A wire with three sharp bends

A hard-walled strip of width 1 has mitred corners. Its centre line comes from infinity, turns 90° left at A, runs 3, turns 60° right at B, runs 1, turns 60° right at C, and goes on for ever. Bound the eigenvalues λₙ of −∇² below the continuum's edge π².

Bounds are rounded outwards (lower ones down, upper ones up). Gaps and binding energies come from the printed numbers.

Let the two leads start 1/4 beyond the first and last inner corners. Cut each lead off. A hard wall at the cut raises the levels. A Robin wall with the coefficient κ = √(t − ε), where t is that lead's threshold, can only lower any level that lies below the energy ε. With ε at the edge, finite elements (Lehmann–Goerisch from below, Ritz from above) bracket the count:

lead kept, in widths | Robin levels ≥ | hard levels ≤ | count | time
0 | 8.721, 9.272, 11.11 | 9.813, 10.56 | 1 to 2 | 0.6 s
1/2 | 8.971, 9.404, 10.83 | 9.424, 9.906 | 1 to 2 | 0.3 s
3/2 | 9.113, 9.503, 10.41 | 9.193, 9.633, 11.08 | 2 | 0.3 s

Putting ε at each level gives the lower bounds below, and trial tails that decay at the rate κ give the upper ones. Binding is the edge minus the upper bound.

n | κ | lower | upper | binding/edge | gap/binding
1 | 0.8476 | 9.14995 | 9.15072 | 7.28% | 0.11%
2 | 0.561 | 9.55438 | 9.55469 | 3.19% | 0.098%

So exactly two levels lie below the edge. By the same method, a lone bend has its lowest level in [9.7195, 9.7199] at 60° and [9.1690, 9.1702] at 90°. So by the upper bounds λ₁ binds 1.03 times as strongly as the sharpest bend alone. The table gives the trial probabilities (uncertified).

n | AB | BC | both ends
1 | 50.5% | 2.7% | 46.8%
2 | 21.8% | 33.3% | 44.9%